Contact wells on a line

(a) A particle on the line has H = −d²/dx² − Σgᵢδ(x − xᵢ) (ħ²/2m = 1), with g = (1, 1, 1) at the points 0, 2, 3. Enclose the lowest energy E₀.
(b) As in (a), with g = (1, 1, 2).
(c) As in (a), with g = (1, 1, 3).

Bounds are rounded outwards (lower ones down, upper ones up). Gaps and percentages come from the rounded numbers as printed.

(a) At fixed values v on the wells, the least ∫(ψ′² + κ²ψ²) is κv·Mv. A stretch of length L adds coth κL to M's diagonal at both ends and −1/sinh κL between them, and a half-line adds 1. So E₀ ≥ −κ² exactly when κM − diag g ≥ 0, and as no off-diagonal entry is positive it is enough that κ(Mv)ᵢ ≥ gᵢvᵢ for one positive v. Rational e^κ makes M rational.

κ = ln(11/5) gives (coth, 1/sinh) = (73/48, 55/48) for L = 1 and (7633/7008, 3025/7008) for L = 2. With v = (7, 12, 11),
  (66187/7008) ln(11/5) ≥ 7, as (Mv)₁ = 102487/7008 − 3025/584 = 66187/7008
  (109987/7008) ln(11/5) ≥ 12, as (Mv)₂ = −21175/7008 + 18291/584 − 605/48 = 109987/7008
  (671/48) ln(11/5) ≥ 11, as (Mv)₃ = −55/4 + 1331/48 = 671/48
so E₀ ≥ −ln²(11/5) > −0.622.

κ = ln 2 gives (coth, 1/sinh) = (5/3, 4/3) for L = 1 and (17/15, 8/15) for L = 2. Then v = (1, 1, 1) has Mv = (8/5, 14/15, 4/3), and κv·Mv = (8/5 + 14/15 + 4/3) ln 2 < 1 + 1 + 1 = Σgv². So E₀ ≤ −ln²2 < −0.480.

So −0.622 ≤ E₀ ≤ −0.480, a gap of 24% of |E₀|. Numerically (uncertified) E₀ ≈ −0.6002. On the same scale the lower bound misses it by 3.6%, and the upper by 20%.

(b) κ = ln 4 gives (coth, 1/sinh) = (17/15, 8/15) for L = 1 and (257/255, 32/255) for L = 2. With v = (1, 1, 1),
  (32/17) ln 4 ≥ 1, as (Mv)₁ = 512/255 − 32/255 = 32/17
  (126/85) ln 4 ≥ 1, as (Mv)₂ = −32/255 + 182/85 − 8/15 = 126/85
  (8/5) ln 4 ≥ 2, as (Mv)₃ = −8/15 + 32/15 = 8/5
so E₀ ≥ −ln²4 > −1.93.

κ = ln(10/3) gives (coth, 1/sinh) = (109/91, 60/91) for L = 1 and (10081/9919, 1800/9919) for L = 2. With v = (1, 2, 3),
  (16400/9919) ln(10/3) ≥ 1, as (Mv)₁ = 20000/9919 − 3600/9919 = 16400/9919
  (22504/9919) ln(10/3) ≥ 2, as (Mv)₂ = −1800/9919 + 43924/9919 − 180/91 = 22504/9919
  (480/91) ln(10/3) ≥ 6, as (Mv)₃ = −120/91 + 600/91 = 480/91
so E₀ ≥ −ln²(10/3) > −1.45.

κ = ln(11/4) gives (coth, 1/sinh) = (137/105, 88/105) for L = 1 and (14897/14385, 3872/14385) for L = 2. Then v = (0, 1, 2) has Mv = (−3872/14385, 9554/14385, 132/35), and κv·Mv = (9554/14385 + 264/35) ln(11/4) < 1 + 8 = Σgv². So E₀ ≤ −ln²(11/4) < −1.02.

So −1.45 ≤ E₀ ≤ −1.02, a gap of 36% of |E₀|. Numerically (uncertified) E₀ ≈ −1.204. On the same scale the lower bounds −1.93 and −1.45 miss it by 60% and 20%, and the upper by 15%.

(c) κ = ln 6 gives (coth, 1/sinh) = (37/35, 12/35) for L = 1 and (1297/1295, 72/1295) for L = 2. With v = (1, 1, 1),
  (72/37) ln 6 ≥ 1, as (Mv)₁ = 2592/1295 − 72/1295 = 72/37
  (430/259) ln 6 ≥ 1, as (Mv)₂ = −72/1295 + 2666/1295 − 12/35 = 430/259
  (12/7) ln 6 ≥ 3, as (Mv)₃ = −12/35 + 72/35 = 12/7
so E₀ ≥ −ln²6 > −3.22.

κ = ln 5 gives (coth, 1/sinh) = (13/12, 5/12) for L = 1 and (313/312, 25/312) for L = 2. With v = (1, 1, 2),
  (25/13) ln 5 ≥ 1, as (Mv)₁ = 625/312 − 25/312 = 25/13
  (61/52) ln 5 ≥ 1, as (Mv)₂ = −25/312 + 217/104 − 5/6 = 61/52
  (15/4) ln 5 ≥ 6, as (Mv)₃ = −5/12 + 25/6 = 15/4
so E₀ ≥ −ln²5 > −2.60.

κ = ln(9/2) gives (coth, 1/sinh) = (85/77, 36/77) for L = 1 and (6577/6545, 648/6545) for L = 2. Then v = (0, 1, 3) has Mv = (−648/6545, 4622/6545, 450/77), and κv·Mv = (4622/6545 + 1350/77) ln(9/2) < 1 + 27 = Σgv². So E₀ ≤ −ln²(9/2) < −2.26.

So −2.60 ≤ E₀ ≤ −2.26, a gap of 14% of |E₀|. Numerically (uncertified) E₀ ≈ −2.353. On the same scale the lower bounds −3.22 and −2.60 miss it by 37% and 10%, and the upper by 4.0%.